Order of two Bloch levels at U in an orthorhombic lattice with space group Pnna

A particle in the infinite continuum has H = −∇² + V, with

V = 0.2 C₁ + 0.2 C₂ + 0.3 C₃ − 0.2 C₄
C₁ = cos y cos z
C₂ = sin x sin z
C₃ = cos x sin y sin z
C₄ = cos 2y

The coordinates are the phases bᵢ·r of the cell's reciprocal basis, so ∇² = ∂x² + 0.75∂y² + 1.25∂z², with energies in units of ħ²b₁²/2m. Reciprocal vectors G = (h, j, l) have integer entries, and |G|² = h² + 0.75j² + 1.25l².

At Bloch vector k = (1/2, 0, 1/2), sector A is even under (x, y, z) → (−x + π, y + π, −z + π) and (−x + π, −y, z). Sector B is odd under (−x + π, −y, z) and (−x + π, y + π, −z + π). Bound their lowest levels, E_A and E_B, and Δ = E_B − E_A.

Bounds are rounded outwards (lower ones down, upper ones up), and each term in a sum's upper bound is rounded up. Percentages and bounds on Δ come from the printed numbers.

Term by term V ≥ −(0.2×1 + 0.2×1 + 0.3×1 + 0.2×1) = −0.9, and subdividing the cell proves V ≥ v = −0.483.

Sector A has symmetrized waves of kinetic energy 0.5625, 1.3125, 1.3125, …, of which eleven are needed.

function | kinetic energy t | mean square
f₁ = sin(x/2 + z/2) + cos(x/2 − z/2) | 0.5625 | 1
f₂ = cos(x/2 + z/2) cos y + sin(x/2 − z/2) cos y | 1.3125 | 1/2
f₃ = cos(x/2 + z/2) sin y − sin(x/2 − z/2) sin y | 1.3125 | 1/2
f₄ = cos(3x/2 + z/2) − sin(3x/2 − z/2) | 2.5625 | 1
f₅ = cos(x/2 + 3z/2) + sin(x/2 − 3z/2) | 3.0625 | 1
f₆ = sin(3x/2 + z/2) sin y + cos(3x/2 − z/2) sin y | 3.3125 | 1/2
f₇ = sin(x/2 + z/2) cos 2y + cos(x/2 − z/2) cos 2y | 3.5625 | 1/2
f₈ = sin(x/2 + 3z/2) sin y − cos(x/2 − 3z/2) sin y | 3.8125 | 1/2
f₉ = sin(x/2 + 3z/2) cos y + cos(x/2 − 3z/2) cos y | 3.8125 | 1/2
f₁₀ = sin(3x/2 + 3z/2) − cos(3x/2 − 3z/2) | 5.0625 | 1
f₁₁ = cos(3x/2 + 3z/2) sin y + sin(3x/2 − 3z/2) sin y | 5.8125 | 1/2

C₁f₁ = (1/2) f₂ + (1/2) f₉
C₂f₁ = (1/4) f₁ − (1/4) f₄ − (1/4) f₅ − (1/4) f₁₀
C₃f₁ = (1/4) f₃ + (1/4) f₆ + (1/4) f₈ − (1/4) f₁₁
C₄f₁ = f₇
Vf₁ = 0.05 f₁ + 0.1 f₂ + 0.075 f₃ − 0.05 f₄ − 0.05 f₅ + 0.075 f₆ − 0.2 f₇ + 0.075 f₈ + 0.1 f₉ − 0.05 f₁₀ − 0.075 f₁₁

So f₁ has energy θ = 0.5625 + 0.05 = 0.6125, and squared couplings (after normalization) w₂ = 0.1²/2 = 0.005, w₃ = 0.075²/2 = 0.0028125, w₄ = 0.05² = 0.0025, w₅ = 0.05² = 0.0025, w₆ = 0.075²/2 = 0.0028125, w₇ = 0.2²/2 = 0.02, w₈ = 0.075²/2 = 0.0028125, w₉ = 0.1²/2 = 0.005, w₁₀ = 0.05² = 0.0025 and w₁₁ = 0.075²/2 = 0.0028125. Orthogonal to f₁, H ≥ t + v ≥ 1.3125 − 0.483 = 0.8295. By the Schur complement, any E below 0.8295 with Σ w/(t + v − E) ≤ θ − E is a lower bound. At E = 0.566 the sum is 0.0078125/0.2635 + 0.0025/1.5135 + 0.0025/2.0135 + 0.0028125/2.2635 + 0.02/2.5135 + 0.0078125/2.7635 + 0.0025/4.0135 + 0.0028125/4.7635 ≤ 0.0297 + 0.0017 + 0.0013 + 0.0013 + 0.0080 + 0.0029 + 0.0007 + 0.0006 = 0.0462, and θ − E = 0.0465, so E_A ≥ 0.566. Temple's inequality, with variance Σw = 0.04875 and the second level at least 0.8295, gives 0.6125 − 0.04875/0.217 ≥ 0.387. V averages −0.15 in f₂, so f₁ + u f₂ has energy (0.6125 + 0.1 u + 0.58125 u²)/(1 + 0.5 u²), and u = −0.18 gives E_A ≤ 0.604.

Sector B starts at t = 0.5625, 1.3125, 1.3125, …, of which eleven are needed.

function | t | mean square
g₁ = cos(x/2 + z/2) − sin(x/2 − z/2) | 0.5625 | 1
g₂ = sin(x/2 + z/2) sin y + cos(x/2 − z/2) sin y | 1.3125 | 1/2
g₃ = sin(x/2 + z/2) cos y − cos(x/2 − z/2) cos y | 1.3125 | 1/2
g₄ = sin(3x/2 + z/2) + cos(3x/2 − z/2) | 2.5625 | 1
g₅ = sin(x/2 + 3z/2) − cos(x/2 − 3z/2) | 3.0625 | 1
g₆ = cos(3x/2 + z/2) sin y − sin(3x/2 − z/2) sin y | 3.3125 | 1/2
g₇ = cos(x/2 + z/2) cos 2y − sin(x/2 − z/2) cos 2y | 3.5625 | 1/2
g₈ = cos(x/2 + 3z/2) cos y − sin(x/2 − 3z/2) cos y | 3.8125 | 1/2
g₉ = cos(x/2 + 3z/2) sin y + sin(x/2 − 3z/2) sin y | 3.8125 | 1/2
g₁₀ = cos(3x/2 + 3z/2) + sin(3x/2 − 3z/2) | 5.0625 | 1
g₁₁ = sin(3x/2 + 3z/2) sin y − cos(3x/2 − 3z/2) sin y | 5.8125 | 1/2

C₁g₁ = −(1/2) g₃ + (1/2) g₈
C₂g₁ = −(1/4) g₁ + (1/4) g₄ − (1/4) g₅ − (1/4) g₁₀
C₃g₁ = (1/4) g₂ + (1/4) g₆ − (1/4) g₉ + (1/4) g₁₁
C₄g₁ = g₇
Vg₁ = −0.05 g₁ + 0.075 g₂ − 0.1 g₃ + 0.05 g₄ − 0.05 g₅ + 0.075 g₆ − 0.2 g₇ + 0.1 g₈ − 0.075 g₉ − 0.05 g₁₀ + 0.075 g₁₁

Here θ = 0.5625 − 0.05 = 0.5125, and w₂ = 0.075²/2 = 0.0028125, w₃ = 0.1²/2 = 0.005, w₄ = 0.05² = 0.0025, w₅ = 0.05² = 0.0025, w₆ = 0.075²/2 = 0.0028125, w₇ = 0.2²/2 = 0.02, w₈ = 0.1²/2 = 0.005, w₉ = 0.075²/2 = 0.0028125, w₁₀ = 0.05² = 0.0025 and w₁₁ = 0.075²/2 = 0.0028125. E must stay below 1.3125 − 0.483 = 0.8295. At E = 0.474 the sum is 0.0078125/0.3555 + 0.0025/1.6055 + 0.0025/2.1055 + 0.0028125/2.3555 + 0.02/2.6055 + 0.0078125/2.8555 + 0.0025/4.1055 + 0.0028125/4.8555 ≤ 0.0220 + 0.0016 + 0.0012 + 0.0012 + 0.0077 + 0.0028 + 0.0007 + 0.0006 = 0.0378, and θ − E = 0.0385, so E_B ≥ 0.474. Temple's inequality, with variance Σw = 0.04875, gives 0.5125 − 0.04875/0.317 ≥ 0.358. V averages −0.05 in g₃, so g₁ + u g₃ has energy (0.5125 − 0.1 u + 0.63125 u²)/(1 + 0.5 u²), and u = 0.13 gives E_B ≤ 0.506.

So far −0.13 ≤ Δ ≤ −0.06, which already puts B lower. Now let P project on a sector's n functions of least kinetic energy, listed above or not. Ritz's upper bound ignores the rest. Schur's lower bound keeps the couplings to them, but lowers V to −0.483 among them. Aronszajn's lowers W = V + 0.483 ≥ 0 to WP(PWP)⁻¹PW, and also bounds the second level, which Temple's inequality needs.

sector | n | Ritz (upper) | Schur | Aronszajn | Temple | (upper − best lower)/splitting | time
A | 1 | 0.613 | 0.566 | 0.569 | 0.387 | 46% | 3 ms
A | 3 | 0.600 | 0.583 | 0.583 | 0.525 | 18% | 4 ms
A | 7 | 0.597 | 0.584 | 0.584 | 0.537 | 13% | 4 ms
A | 16 | 0.58640 | 0.58627 | 0.58627 | 0.58513 | 0.13% | 5 ms
A | 37 | 0.5862839 | 0.5862794 | 0.5862794 | 0.5862003 | 0.0047% | 9 ms
A | 83 | 0.58627965 | 0.58627963 | 0.58627963 | 0.58627944 | 2.1×10⁻⁵% | 20 ms
B | 1 | 0.513 | 0.474 | 0.477 | 0.358 | 37% | 3 ms
B | 3 | 0.503 | 0.487 | 0.487 | 0.447 | 17% | 4 ms
B | 7 | 0.500 | 0.488 | 0.488 | 0.455 | 12% | 4 ms
B | 16 | 0.489692 | 0.489633 | 0.489633 | 0.489172 | 0.061% | 6 ms
B | 37 | 0.4896414 | 0.4896369 | 0.4896369 | 0.4895785 | 0.0047% | 9 ms
B | 83 | 0.48963715 | 0.48963714 | 0.48963714 | 0.48963704 | 1.0×10⁻⁵% | 18 ms

Hence −0.09664251 ≤ Δ ≤ −0.09664248, and B is lower. Among all the levels at this k (uncertified), E_A is shared by bands 3 and 4 and E_B is shared by bands 1 and 2.

First-order perturbation theory gives Δ = −0.1. Second order gives 0.6125 − 0.0078125/0.75 − 0.0025/2 − 0.0025/2.5 − 0.0028125/2.75 − 0.02/3 − 0.0078125/3.25 − 0.0025/4.5 − 0.0028125/5.25 ≈ 0.58865 for A, which is provably too high, by about 2.5% of |Δ|. For B it gives 0.5125 − 0.0078125/0.75 − 0.0025/2 − 0.0025/2.5 − 0.0028125/2.75 − 0.02/3 − 0.0078125/3.25 − 0.0025/4.5 − 0.0028125/5.25 ≈ 0.48865, which is provably too low, by about 1.0% of |Δ|.

Against E_B ≈ 0.48964, at n = 7 the Ritz value, 0.49996, is 0.01032 too high and the Schur bound, 0.48806, is 0.00158 too low. The omitted part of the state has mean kinetic energy 3.8 and mean potential −0.07 (uncertified), where the bound assumes −0.483. Giving every omitted function the least of their kinetic energies, 3.5625, makes the Schur bound 0.48686, which multiplies its error by 1.8. Using the floor −0.9 instead makes the Schur bound 0.48595, which multiplies its error by 2.3.